Handy–Bessis bounds for the potential −1/r inside a hard wall at r = 3 (three dimensions, ℓ = 3)

A particle in three dimensions has H = p² + V(r) inside a hard wall at r = 3, with V = −1/r and ħ = 2m = 1. Its angular momentum is ℓ = 3. Bound the lowest level of this sector, E₀.

Bounds, including derived ones, are rounded outwards (lower ones down, upper ones up). Widths and widening factors come from the printed numbers.

The reduced radial function u obeys −u″ + Uu = Eu, with U = 12r⁻² − r⁻¹, and vanishes at the origin like r⁴. The lowest state has no node, so μₜ = ∫rᵗ Gu dr, with G = r⁴, are the moments of a positive measure. For a test function Gh, (H − E)Gh = GR with
  R = −h″ − 8r⁻¹h′ + (−r⁻¹ − E)h.
At E = E₀, ∫GRu dr = −σh(3), where σ = r⁴ |u′| at r = 3. Taking h = rᵗ gives
  −Eμₜ − μₜ₋₁ − t(t + 7)μₜ₋₂ + σ·3ᵗ = 0
With μ₀ = 1, in terms of E and μ₁,
  σ = −0.2 + 1.6E − 0.2Eμ₁
  μ₋₁ = −0.2 + 0.6E − 0.2Eμ₁

Their Hankel matrix must be positive, also when weighted by 3r⁻¹ − 1. Where that fails, some h has R > 0 and is not negative at a wall, which the integral above forbids at E₀. At E = 4.89,
  h = −r⁴ + 9.1r³ − 22r² − 10.53r + 64.892
  h′ = −4r³ + 27.3r² − 44r − 10.53
  h″ = −12r² + 54.6r − 44
  R = 4.89r⁴ − 43.499r³ + 142.48r² − 199.5083r + 89.20812 + 19.348r⁻¹
R is positive for 0 < r < 3, with minimum 0.013 at r ≈ 2.57. As h > 0 too, the local energy E + R/h exceeds E, and E₀ > 4.89 (Barta).
At E = 4.98,
  h = r⁴ − 9.4r³ + 25.4r² − 2.8r − 47.398
  h′ = 4r³ − 28.2r² + 50.8r − 2.8
  h″ = 12r² − 56.4r + 50.8
  R = −4.98r⁴ + 45.812r³ − 161.092r² + 270.544r − 218.35796 + 69.798r⁻¹
R is positive for 0 < r < 3, with minimum 0.014 at r ≈ 2.14. Here h(3) = 0.002, and h changes sign just inside the wall. Kept only where h < 0, so that hR < 0, the test function is a trial state of energy below E, so E₀ < 4.98.
The table has the best bounds found as more moments are used, each with an exactly checked h. Diagonalization guides the search for E. The interval's width is relative to the first excitation energy in this sector, E₁ − E₀ ≈ 6.52.

moments up to | matrix size | E₀ | width | seconds
r² | 2 | ≥ 4.57 | — | 0.02
r⁴ | 3 | [4.897, 4.959] | 0.0095 | 0.03
r⁶ | 4 | [4.9168, 4.9193] | 3.8×10⁻⁴ | 0.03
r⁸ | 5 | [4.918446, 4.918503] | 8.7×10⁻⁶ | 0.04
r¹⁰ | 6 | [4.9184622, 4.91846309] | 1.4×10⁻⁷ | 0.04

With moments up to r⁴: leaving out the matrix weighted by 3r⁻¹ − 1 widens the interval to [4.897, 6.0], by a factor of 18.

Let E* be the lowest level for ℓ = 4. With test functions r⁵ h, and now μₜ = ∫rᵗ r⁵ u dr and σ = r⁵ |u′| at r = 3,
  R = −h″ − 10r⁻¹h′ + (−r⁻¹ − E)h
  −Eμₜ − μₜ₋₁ − t(t + 9)μₜ₋₂ + σ·3ᵗ = 0
  σ = (−1 + 10E − Eμ₁)/7
  μ₋₁ = (−1 + 3E − Eμ₁)/7
At E = 6.9,
  h = −r⁴ + 8r³ − 12r² − 39.9r + 92.702
  h′ = −4r³ + 24r² − 24r − 39.9
  h″ = −12r² + 48r − 24
  R = 6.9r⁴ − 54.2r³ + 126.8r² − 0.69r − 335.7438 + 306.298r⁻¹
R is positive for 0 < r < 3, with minimum 0.021 at r ≈ 1.97. Also h > 0, so E* > 6.9.
At E = 7.1,
  h = r⁴ − 9r³ + 23r² − 0.65r − 43.047
  h′ = 4r³ − 27r² + 46r − 0.65
  h″ = 12r² − 54r + 46
  R = −7.1r⁴ + 62.9r³ − 206.3r² + 305.615r − 199.7163 + 49.547r⁻¹
R is positive for 0 < r < 3, with minimum 0.030 at r ≈ 2.30. Here h(3) = 0.003, and h changes sign just inside the wall, so E* < 7.1.
Moments up to r¹⁰ put E* in [6.9579855, 6.9579881], and E* − E₀ in [2.03952241, 2.03952590].